The size of the ground state of the attractive Hellmann potential, from energies alone

In the continuum in three dimensions, H = −½∇² + V(r) in atomic units, with V(r) = −(1 + 0.5e^(−r))/r. Without its wavefunction, bound the ground state's kinetic energy ⟨T⟩, ⟨r²⟩, ⟨1/r⟩, the probability P of r < 1.2, and the polarizability α, defined by the second-order shift −½αF² under a potential Fz. Each gap is relative to the middle of its interval.

Bounds are rounded outwards (lower ones down, upper ones up), and the least transition energy Δ is rounded down. Gaps and other percentages come from the printed numbers.

Validated node counts give −0.800743 < E < −0.800742 for the ground state, and put the lowest p level above −0.134396. So every dipole transition costs at least Δ = 0.666346. The Thomas–Reiche–Kuhn sum Σ(Eₙ − E)|⟨n|z|0⟩|² = 0.5 then gives ⟨r²⟩ ≤ 1.5/Δ ≤ 2.2511 and ⟨T⟩ ≥ 3Δ/4 ≥ 0.49975 (Bertlmann–Martin).

For any f, the ground-state energy E(δ) of H + δf is concave in δ, with slope ⟨f⟩ at 0. So ⟨f⟩ lies between (E(δ) − E)/δ and (E − E(−δ))/δ, which need only lower bounds on E(±δ) and the upper bound on E. A numerical wavefunction was used to choose the size of δ, but any δ gives valid bounds.

For f = T, which changes the mass:
δ | E(δ) above | lower | E(−δ) above | upper | gap
0.1 | −0.7105 | 0.90 | −0.9130 | 1.13 | 23%
0.02 | −0.781144 | 0.979 | −0.821212 | 1.024 | 4.5%
0.004 | −0.796755 | 0.9967 | −0.804765 | 1.0058 | 0.91%

For f = r², H − δf is unbounded below, which gives no upper bound:
δ | E(δ) above | lower
0.05 | −0.73129 | 1.38
0.01 | −0.785603 | 1.513
0.002 | −0.797643 | 1.549

For f = 1/r:
δ | E(δ) above | lower | E(−δ) above | upper | gap
0.05 | −0.731372 | 1.387 | −0.872833 | 1.442 | 3.9%
0.01 | −0.786651 | 1.409 | −0.814944 | 1.421 | 0.85%
0.002 | −0.797916 | 1.4130 | −0.803575 | 1.4165 | 0.25%

For P, f is 1 inside r = 1.2 and 0 outside:
δ | E(δ) above | lower | E(−δ) above | upper | gap
0.2 | −0.67683 | 0.619 | −0.93669 | 0.680 | 9.4%
0.04 | −0.774908 | 0.645 | −0.827058 | 0.658 | 2.0%
0.008 | −0.795537 | 0.6506 | −0.805968 | 0.6533 | 0.41%

From ⟨T⟩ ≤ 1.0058, Heisenberg's inequality gives ⟨r²⟩ ≥ 1.125/⟨T⟩ ≥ 1.1185, and its Coulomb version gives ⟨1/r⟩ ≤ √(⟨T⟩/0.5) ≤ 1.4184. The first is exact for a Gaussian and the second for an exponential. At the uncertified true values, ⟨T⟩ ≈ 1.0013, ⟨r²⟩ ≈ 1.5604 and ⟨1/r⟩ ≈ 1.4147, these two inequalities miss by 28% and 0.031%, while the sum rule misses ⟨r²⟩ by 44% and ⟨T⟩ by 50%.

Altogether 1.549 ≤ ⟨r²⟩ ≤ 2.2511. Since α = 2Σ|⟨n|z|0⟩|²/(Eₙ − E), Cauchy–Schwarz with the sum rule gives α ≥ ⟨r²⟩²/2.25 ≥ 1.0 (Kirkwood), and replacing each denominator by Δ gives α ≤ 2⟨r²⟩/(3Δ) ≤ 2.3.

The same steps for other parameters, each with its own small δ:
- V = −(1 + 0.5e^(−0.2r))/r has Δ = 0.82635 and 0.6197 ≤ ⟨T⟩ ≤ 1.122, so 1.002 ≤ ⟨r²⟩ ≤ 1.816, which miss the uncertified 1.3481 by 26% and 35%. Concavity gives ⟨r²⟩ ≥ 1.336, so 0.793 ≤ α ≤ 1.47.
- V = −(1 + 0.5e^(−2r))/r has Δ = 0.53772 and 0.4032 ≤ ⟨T⟩ ≤ 0.8472, so 1.327 ≤ ⟨r²⟩ ≤ 2.79, which miss the uncertified 1.9115 by 31% and 46%. Concavity gives ⟨r²⟩ ≥ 1.892, so 1.59 ≤ α ≤ 3.46.
- V = −(1 + 0.5e^(−5r))/r has Δ = 0.42276 and 0.3170 ≤ ⟨T⟩ ≤ 0.6256, so 1.798 ≤ ⟨r²⟩ ≤ 3.549, which miss the uncertified 2.5528 by 30% and 39%. Concavity gives ⟨r²⟩ ≥ 2.535, so 2.85 ≤ α ≤ 5.60.
- V = −(1 + e^(−0.2r))/r has Δ = 1.4718 and 1.103 ≤ ⟨T⟩ ≤ 1.995, so 0.5639 ≤ ⟨r²⟩ ≤ 1.02, which miss the uncertified 0.75736 by 26% and 35%. Concavity gives ⟨r²⟩ ≥ 0.7531, so 0.252 ≤ α ≤ 0.463.